Blume–Capel model on the AlB₂-type lattice, with J₁, J₂ and D

The infinite AlB₂-type lattice consists of the integer points (x, y, z) with z even and x − y divisible by 3 (type A), or z odd and x − y not divisible by 3 (type B), with metric R² = 2x² + 2xy + 2y² + z². Each site has a spin S = 0 or ±1, and H = Σ J SᵢSⱼ + Σ D Sᵢ², counting each pair once, with couplings labelled by symmetry class.

class | R² | example | pairs per site
1 | 2 | (1,0,1) to (0,1,1), B–B | 1
2 | 3 | (0,0,0) to (1,0,1), A–B | 4

Bound the ground-state energy per site, E₀, for (J₁, J₂, D) = (3, −3, 1), (5, 3, 5) and (5, 1, 1).

With spatial averages Q = ⟨S²⟩ and C = ⟨SᵢSⱼ⟩, the energy per site is E = J₁C₁ + 4J₂C₂ + (1/3)DQ_A + (2/3)DQ_B. An inequality that holds in every state of a small cluster can be averaged over all the cluster's symmetry images. That makes it a linear constraint on these moments in any configuration, periodic or not. Below, a, b, c, … are the values on a cluster's sites, in order, and brackets give the classes of their pairs. Each step adds a constraint that the last optimum violates, and minimizes E again. The steps were picked from a wider search, with the final certificate known.

For (3, −3, 1), E = (1/3)Q_A + (2/3)Q_B + 3C₁ − 12C₂. Term by term, E ≥ −15 at the moments (Q_A, Q_B, C₁, C₂) = (0, 0, −1, 1).
On the pair a (1,0,1), b (0,1,1) [types BB; in class 1], a² + b² + 2ab ≥ 0 in all 3² states, so L₁ = Q_B + C₁ ≥ 0. It was −1 at the last optimum; now linear programming gives E ≥ −43/3 at (0, 1, −1, 1).
On (0,0,0), (1,0,1) [types AB; in class 2], a² − ab ≥ 0 in all 3² states, so L₂ = Q_A − C₂ ≥ 0. It was −1; now E ≥ −14 at (1, 1, −1, 1).
On the triangle a (0,0,0), b (1,0,1), c (0,1,1) [types ABB; bc in class 1; ab, ac in 2], −ab − ac + bc ≥ −1 in all 3³ states, so L₃ = 1 + C₁ − 2C₂ ≥ 0. It was −2; now E ≥ −26/3 at (1, 0, 1, 1).
On the sites of L₁, the integer N = a−b has ⟨N⟩ = 0 and ⟨N²⟩ = 2Q_B − 2C₁, so N(N−1) ≥ 0 gives L₄ = Q_B − C₁ ≥ 0. It was −1; now E ≥ −8 at (1, 1, 1, 1).
The certificate is E + 8 = (1/3)L₂ + (11/3)L₃ + (2/3)L₄ + (13/3)(1 − C₂), in which no term is negative. From above, a search of periodic cells suggests S = −1 everywhere. Per cell SᵢSⱼ sums to 3 over 3 and 12 over 12 pairs, which matches the optimum, so E₀ = −8.
Relative to the ordering energy (a uniformly random configuration’s energy minus this one’s), 2/3 + 8 = 26/3, the gap went 81%, 73%, 69%, 7.7%, 0, and dropping one constraint reopens it to 3.8% (L₂), 69% (L₃) or 7.7% (L₄). As C₁ = 1 + L₃ − 2(1 − C₂), and C₁ ≤ 1 always, any configuration within ε of E₀ has 1 − (6/13)ε ≤ C₁ ≤ 1.

For (5, 3, 5), E = (5/3)Q_A + (10/3)Q_B + 5C₁ + 12C₂. With L₁ to L₄, E ≥ −41/3 at (0, 1, −1, −1).
On the sites of L₂, a² + ab ≥ 0 in all 3² states, so L₅ = Q_A + C₂ ≥ 0. It was −1; now E ≥ −12 at (1, 1, −1, −1).
On the sites of L₃, 2a² + b² + c² + 3ab + 3ac + 2bc ≥ 0 in all 3³ states, so L₆ = Q_A + Q_B + C₁ + 3C₂ ≥ 0. It was −2; now E ≥ −4 at (1, 1, −1, −1/3).
On the sites of L₃, ab + ac + bc ≥ −1 in all 3³ states, so L₇ = 1 + C₁ + 2C₂ ≥ 0. It was −2/3; now E ≥ −26/9 at (1, 1/3, −1/3, −1/3).
On the sites of L₃, b² + c² + ab + ac + 2bc ≥ 0 in all 3³ states, so L₈ = Q_B + C₁ + C₂ ≥ 0. It was −1/3; now E ≥ −8/3 at (1, 1/2, 0, −1/2).
The certificate is E + 8/3 = (8/3)L₆ + (5/3)L₇ + (2/3)L₈ + (1 − Q_A). Take S = −1 where x − y ≡ 0 mod 3; S = +1 for 1; otherwise S = 0 (3-site cell). Per cell SᵢSⱼ sums to 0 over 3 and −6 over 12 pairs, which matches the optimum, so E₀ = −8/3.
Relative to the ordering energy, 10/3 + 8/3 = 6, the gap went 183%, 156%, 22%, 3.7%, 0, and dropping one constraint reopens it to 24% (L₆), 14% (L₇) or 3.7% (L₈). For general couplings the multipliers are (6J₂ + D − 3J₁)/3 on L₆, (3J₁ − 2D)/3 on L₇, (3J₁ − 6J₂ + D)/3 on L₈ and 2J₂ − J₁ on (1 − Q_A). Varying J₂ alone, the proof holds for 5/2 ≤ J₂ ≤ 10/3. Below 5/2 the structure is beaten by S = −1 where x − y ≡ 2 mod 3; S = +1 for 1; otherwise S = 0 (3-site cell), with moments (0, 1, −1, 0). Above 10/3 it is beaten by S = +1 on type A and S = −1 on type B, with moments (1, 1, 1, −1).

For (5, 1, 1), E = (1/3)Q_A + (2/3)Q_B + 5C₁ + 4C₂. With L₁ to L₈, E ≥ −13/3 at (0, 1, −1, 0).
The certificate is E + 13/3 = (1/3)L₁ + (1/3)L₆ + (3/2)L₇ + (17/6)(1 + C₁). Take S = −1 where x − y ≡ 2 mod 3; S = +1 for 1; otherwise S = 0 (3-site cell). Per cell SᵢSⱼ sums to −3 over 3 and 0 over 12 pairs, which matches the optimum, so E₀ = −13/3.
For general couplings the multipliers are D/3 on L₁, D/3 on L₆, (4J₂ − D)/2 on L₇ and (6J₁ − 12J₂ − D)/6 on (1 + C₁). Varying D alone, the proof holds for 0 ≤ D ≤ 4. Below 0 the structure is beaten by S = +1 where x − y ≡ 1 mod 3; otherwise S = −1 (3-site cell), with moments (1, 1, −1, 0).

The searches whose results were kept took 0.2 s.